The saturation field of the spin-½ XXZ J₁–J₂ chain

Each site n ∈ ℤ has a spin Sₙ of length ½ (ħ = 1), and

H = H₀ − h Sᶻ_total, with H₀ = Σₙ [−(SˣₙSˣₙ₊₁ + SʸₙSʸₙ₊₁) − 2 SᶻₙSᶻₙ₊₁ + SˣₙSˣₙ₊₂ + SʸₙSʸₙ₊₂ + 2 SᶻₙSᶻₙ₊₂].

Bracket h_sat, the least h at which the polarized state is a ground state.

Bounds and percentage ranges are rounded outwards (lower ends down, upper ends up), sometimes with a tiny safety margin. Excesses come from the printed numbers.

The polarized state has ⟨H₀⟩ = −2 × 1/4 + 2 × 1/4 = 0 per site. A magnon (one spin lowered by a step) of momentum k costs h + T(k), with T(k) = −cos k + cos 2k.

With u = cos k, h + T = h + 2u² − u − 1. This is h at k = 0 and h + 2 at k = π. Over all k, the largest root in h occurs at cos k = 1/4. Below it a magnon lowers the energy, so h_sat ≥ h₁ = 1.125, where h + T = 2(u − 0.25)².

For each spin let ν = ½ − Sᶻ and β = S⁺. Then, summing the quadratic form over sites, H = const + β†(h + T)β + V, with

V = Σₙ [−2 νₙνₙ₊₁ + 2 νₙνₙ₊₂].

At h = 1.125, with |A|² = A†A, β†(h + T)β = Σₙ [(1/8) |2S⁺ₙ − S⁺ₙ₊₁ + 2S⁺ₙ₊₂|²]. Magnons attract through νₙνₙ₊₁, so h₁ might not suffice.

N magnons that change H₀ by E prove h_sat ≥ −E/N. On Bloch sums of the magnon pairs S₁S₂, S₁S₄, S₁S₆ and S₁S₈ with momentum π, H₀ changes by [[−3, 1, 0, 0], [1, 0, 1, 0], [0, 1, 0, 1], [0, 0, 1, 0]], with lowest level at most −3.3329, so h_sat ≥ 1.6664, above h₁. Each row below limits the span from the first magnon to the last, in sites, which cramps the larger N.

N | greatest span | states | momentum | mean span | h_sat ≥ | above h₁?
2 | 48 | 48 | π | 1.2 | 1.6666 | yes
3 | 24 | 276 | 0.59π | 12.1 | 1.4747 | yes
4 | 16 | 560 | 0 | 10.3 | 1.6449 | yes
5 | 12 | 495 | 0.39π | 9.8 | 1.4158 | yes
6 | 12 | 792 | π | 10.7 | 1.4601 | yes

The two magnons favour S₁S₂ (89%), S₁S₄ (9.9%) and S₁S₆ (1.1%).

From above, H is the sum of the translates of

K = −(1/2) (Sˣ₁Sˣ₂ + Sʸ₁Sʸ₂ + Sˣ₂Sˣ₃ + Sʸ₂Sʸ₃) − Sᶻ₁Sᶻ₂ − Sᶻ₂Sᶻ₃ + Sˣ₁Sˣ₃ + Sʸ₁Sʸ₃ + 2 Sᶻ₁Sᶻ₃ − h[(1/3) (Sᶻ₁ + Sᶻ₂ + Sᶻ₃)],

whose polarized state lies below all its states with 1, 2 and 3 magnons beyond h ≈ 3.00000, 1.500 and 0.000, so h_sat ≤ 3.00001. Longer runs of sites, and added terms that cancel between translates, give these upper bounds:

cluster | equal shares | best terms added | excess over 1.6666 | time
S₁S₂S₃ | 3.00001 | 2.00001 | 20% | 0.04 s
S₁…S₄ | 2.058 | 2.00001 | 20% | 0.05 s
S₁…S₅ | 2.031 | 1.781 | 6.9% | 0.08 s
S₁…S₆ | 2.299 | 1.781 | 6.9% | 0.1 s
S₁…S₇ | 2.266 | 1.708 | 2.5% | 0.2 s
S₁…S₈ | 2.231 | 1.708 | 2.5% | 1 s

So 1.6666 ≤ h_sat ≤ 1.708, which exceeds h₁ by 48.1 to 51.9%. The lower bound comes from the row with N = 2 and greatest span 48, and the upper from the row S₁…S₇, by separate certificates that are not printed.

With coupling g on SᶻₙSᶻₙ₊₂, and 2, 3 and 4 magnons kept within spans of only 32, 16 and 10 sites, which can understate or hide their binding:

g | h₁ | reached at | from 2 to 4 magnons | best upper bound on S₁…S₇
1 | 0.125 | cos k = 1/4 | 0.6666 (N = 2) | 0.7072
3 | 2.125 | cos k = 1/4 | 2.6666 (N = 2) | 2.7072
4 | 3.125 | cos k = 1/4 | 3.6666 (N = 2) | 3.7072
6 | 5.125 | cos k = 1/4 | 5.6666 (N = 2) | 5.7072